Weighted cluster bounds for the Hubbard model on a chain with hexagons and five sites per cell at n = 1/5

Spin-½ electrons move on an infinite one-dimensional lattice with sites A, B, C, D and E in each cell. Each cell's bonds, with the far end's cell offset in brackets, are of four types:
  α: A–E, C–E
  β: B–D
  γ: D–E
  δ: B–E(1), E–B(1)
Coordination numbers are 1 for A and C, 3 for B, 2 for D, and 5 for E.

  H = −Σ_bonds t T_ij + Σ_sites U d_i,

with T_ij = Σ_σ (c†_iσ c_jσ + h.c.), n_i = n_i↑ + n_i↓ and d_i = n_i↑ n_i↓. Here t = 1 and U = 16. There are n = 1/5 electrons per site, or 1 per cell, and e is the ground-state energy per site. How well do clusters of 2 to 8 sites, and stars, bound e from below?

Bounds are rounded outwards (lower ones down, upper ones up), and levels are rounded down unless marked “about”; a tiny safety margin can shift even round values. Gaps come from the printed numbers.

Single bonds. Sharing each site's terms equally among its bonds writes H − μ Σ n_i, with μ = −2.5, as a sum of two-site operators h.
  α, 2 per cell (1 = A, 2 = E): h = −T_12 + 16 d_1 + 3.2 d_2 + 2.5 n_1 + 0.5 n_2. With N = 0 to 4 electrons the lowest levels are 0, 1.5 − √2 ≥ 0.0857, 1.9898, 14.1 − 0.2√1394 ≥ 6.6327 and 25.2.
  β, 1 per cell (1 = B, 2 = D): h = −T_12 + (16/3) d_1 + 8 d_2 + (5/6) n_1 + 1.25 n_2. The levels are 0, 25/24 − (1/24)√601 ≥ 0.0201, 1.4976, 235/24 − (1/24)√1945 ≥ 7.9540 and 17.5.
  γ, 1 per cell (1 = D, 2 = E): h = −T_12 + 8 d_1 + 3.2 d_2 + 1.25 n_1 + 0.5 n_2. The levels are 0, 0.875 − 0.125√73 ≥ −0.1931, 0.9294, 5.2753 and 14.7.
  δ, 2 per cell (1 = B, 2 = E): h = −T_12 + (16/3) d_1 + 3.2 d_2 + (5/6) n_1 + 0.5 n_2. The levels are 0, 2/3 − (1/6)√37 ≥ −0.3472, 0.4875, 94/15 − (1/30)√2269 ≥ 4.6788 and 11.2.
A cell has ⟨Σ n_i⟩ = 1, so e ≥ [2 × (0) + 0 − 0.1931 + 2 × (−0.3472) − 2.5]/5 = −0.6775.

Stars. Give each site its own terms, with μ = −1.5, and half of each of its bonds. Its neighbours then enter through a single orbital 2, with hopping ½√(Σt²).
  A and C: Σt² = 1², so h = −0.5 T_12 + 16 d_1 + 1.5 n_1, with lowest level −0.2844 at N = 2.
  B: Σt² = 3 × 1², so h = −√0.75 T_12 + 16 d_1 + 1.5 n_1, with lowest level −0.7047 at N = 2.
  D: Σt² = 2 × 1², so h = −√0.5 T_12 + 16 d_1 + 1.5 n_1, with lowest level −0.5105 at N = 2.
  E: Σt² = 5 × 1², so h = −√1.25 T_12 + 16 d_1 + 1.5 n_1, with lowest level −1.0366 at N = 2.
So e ≥ [2 × (−0.2844) − 0.7047 − 0.5105 − 1.0366 − 1.5]/5 ≥ −0.8642.

Upper bounds come from trial states. Uncorrelated sites, filled at random so as to minimize just the on-site terms, have energy 0. A Hartree–Fock state (local spins up to 0.23, a net spin of 0.10 per site) gives e ≤ −0.4605. Matrix-product states of bond dimension 16, 40 and 100 give e ≤ −0.4682, −0.4715 and −0.4731. A gap is the distance from a lower bound to −0.4731, relative to the energy 0.4731 gained over the uncorrelated sites.

Anderson's clusters. Averaging a ground state over the lattice's symmetries keeps its energy and gives equivalent terms equal means. The equivalent sites are A ~ C. So if a cluster operator h has the same total coefficient, for each type of term, as one cell of H − μ Σ n_i, then 5e − μ = ⟨h⟩, which is at least the lowest level λ of h over all sectors of particle number and Sᶻ. Each bound has its own best μ, and a cluster's means refer to a mixture of the lowest states of h with the right density. Several clusters (I, II, …) may share h, and then their λ add. In equal sharing, each of them counts once for every symmetric copy that it has per cell. The table gives the lower bound on e when each total is shared equally, and when the shares are optimized. Sites are named by position, so B1 is site B of cell 1.
row | sites | shape | bonds | largest sector | equal weights | optimized | gap | seconds
(a) | B0 D0 E0; A0 E0 B1 | path; path | 1β 1γ; 1α 1δ | 9 | −0.6055 | −0.6036 | 28% | 0.1
(b) | A0 B0 D0 E0; A0 C0 E0 B1 | path; star | 1α 1β 1γ; 2α 1δ | 36 | −0.6550 | −0.6036 | 28% | 0.1
(c) | A0 B0 D0 E0; E0 B1 D1 E2 | path; star | 1α 1β 1γ; 1β 2δ | 36 | −0.6754 | −0.5670 | 20% | 0.2
(d) | A0 B0 D0 E0 B1 | tree | 1α 1β 1γ 1δ | 100 | −0.6076 | −0.5781 | 22% | 0.1
(e) | A0 B0 D0 E0 E1 | path | 1α 1β 1γ 1δ | 100 | −0.5794 | −0.5762 | 22% | 0.1
(f) | A0 B0 C0 D0 E0 B1 | tree | 2α 1β 1γ 1δ | 400 | −0.5913 | −0.5713 | 21% | 0.3
(g) | E0 A1 B1 D1 E1 E2 | tree | 1α 1β 1γ 2δ | 400 | −0.5806 | −0.5519 | 17% | 0.3
(h) | A0 B0 D0 E0 B1 D1 E1 | 6-ring, one dangling site | 1α 2β 2γ 2δ | 1225 | −0.5745 | −0.5658 | 20% | 2
(i) | B0 A1 B1 C1 D1 E1 B2 | tree | 2α 1β 1γ 2δ | 1225 | −0.5417 | −0.5414 | 14% | 0.7
(j) | A0 B0 C0 D0 E0 B1 D1 E1 | 6-ring, two dangling sites | 2α 2β 2γ 2δ | 4900 | −0.5697 | −0.5631 | 19% | 10
(k) | B0 A1 C1 D1 E1 B2 D2 E3 | tree | 2α 1β 1γ 3δ | 4900 | −0.6125 | −0.5385 | 14% | 10
With equal weights (b), (c), (d), (f), (g), (j) and (k) each lose to some smaller cluster. Optimized, (i) with 7 sites beats every equal-weight row. At equal size, optimized (i) beats (h) and (k) beats (j) despite having fewer bonds.

Number the sites as listed, from 1. Row (a) has bonds β 12, γ 23 in I and α 12, δ 23 in II. Its optimized weights, at μ = −3.02, round to
  h on I = −T_12 − T_23 + 3.2 d_1 + 16 d_2 + 3.2 d_3 + 0.71 n_1 + 3.02 n_2 + 0.62 n_3.
  h on II = −2 T_12 − 2 T_23 + 32 d_1 + 12.8 d_3 + 12.8 d_2 + 6.04 n_1 + 2.31 n_3 + 2.4 n_2.
With 0, 1, 2, … electrons the lowest levels are about 0.000, −0.0002, 0.52, 2.80, 6.46, 11.95, 31.10 on I; 0.000, 0.003, 2.60, 9.13, 23.32, 40.88, 79.10 on II. The proved minima give e ≥ [−0.0003 − 0.0001 − 3.02]/5 ≥ −0.6041. A separate certificate, not shown, has less rounded coefficients, and its own minima over all particle numbers give −0.6036.

Row (c) has bonds α 14, β 23, γ 34 in I and β 23, δ 12 24 in II. Its optimized weights, at μ = −2.16, round to
  h on I = −2 T_14 − T_34 + 32 d_1 + 0.72 d_3 − 0.39 d_4 + 4.32 n_1 + 1.44 n_3 + 1.62 n_4.
  h on II = −T_23 − 2(T_12 + T_24)/2 + 16 d_2 + 15.28 d_3 + 16.39(d_1 + d_4)/2 + 2.16 n_2 + 0.72 n_3 + 0.54(n_1 + n_4)/2.
The levels are about 0.000, −0.0002, −0.0004, −0.0004, −0.0004, 2.09, 4.64, 10.66, 47.09 on I; 0.00, −0.675, −0.674, 0.06, 2.70, 10.94, 19.89, 35.79, 54.51 on II. The proved minima give e ≥ [−0.0005 − 0.6746 − 2.16]/5 ≥ −0.5671. Keeping more decimals of the minima gives −0.5670.

Row (g) has bonds α 25, β 34, γ 45, δ 13 36. Its optimized weights, at μ = −2.31, round to
  h = −2 T_25 − T_34 − T_45 − 2(T_13 + T_36)/2 + 32 d_2 + 16 d_3 + 16 d_4 + 12.44(d_1 + d_6)/2 + 3.56 d_5 + 4.62 n_2 + 2.31 n_3 + 2.31 n_4 + 0.91(n_1 + n_6)/2 + 1.4 n_5.
The levels are about 0.00, −0.450, −0.449, −0.05, 1.41, 3.89, 7.77, 14.23, 21.58, 29.24, 46.93, 66.35, 103.10. The proved minimum gives e ≥ [−0.4501 − 2.31]/5 ≥ −0.5521. A separate certificate with less rounded coefficients gives −0.5519.

Row (i) has bonds α 26 46, β 35, γ 56, δ 16 67. In its certificate, at μ = −2, h is the sum over rows of the coefficient times the average of the operators.
operators | equal share | mean at equal shares (uncertified) | optimized coefficient, rounded
d_i on B, total 16:
  d_1, d_7 | 2/3 | 0.002 | 13.2
  d_3 | 1/3 | 0.0004 | 2.8
n_i on B, total 2:
  n_1, n_7 | 2/3 | 0.29 | 1.32
  n_3 | 1/3 | 0.28 | 0.68
The terms that leave no choice add −2(T_26 + T_46)/2 − T_35 − T_56 − 2(T_16 + T_67)/2 + 32(d_2 + d_4)/2 + 16 d_5 + 16 d_6 + 4(n_2 + n_4)/2 + 2 n_5 + 2 n_6.
The levels are about 0.00, −0.706, −0.707, −0.22, 1.01, 2.69, 4.75, 7.95, 12.36, 19.46, 27.25, 43.93, 61.64, 80.18, 100.00. The proved minimum gives e ≥ [−0.7070 − 2]/5 = −0.5414.

The gap 0.0683 of (i) splits among the terms of H by the difference of their uncertified means:
term | coefficient per site | mean in the bound | in the best trial state | part of the gap
T_ij on α bonds | −0.4 | 0.31219 | 0.38192 | −0.0279
T_ij on β bonds | −0.2 | 0.43964 | 0.27329 | 0.0333
T_ij on γ bonds | −0.2 | 0.46205 | 0.44101 | 0.0042
T_ij on δ bonds | −0.4 | 0.62585 | 0.46467 | 0.0645
d_i on E | 3.2 | 0.00278 | 0.00149 | −0.0041
Three smaller terms, not listed, make up −0.0018. These approximate parts add up to 0.0682.

Result: −0.5385 ≤ e ≤ −0.4731, a gap of 14%. The lower bound comes from row (k), by a separate certificate that is not shown. The best mean-field energy found, −0.4605, is too high by 0.0126 to 0.0780.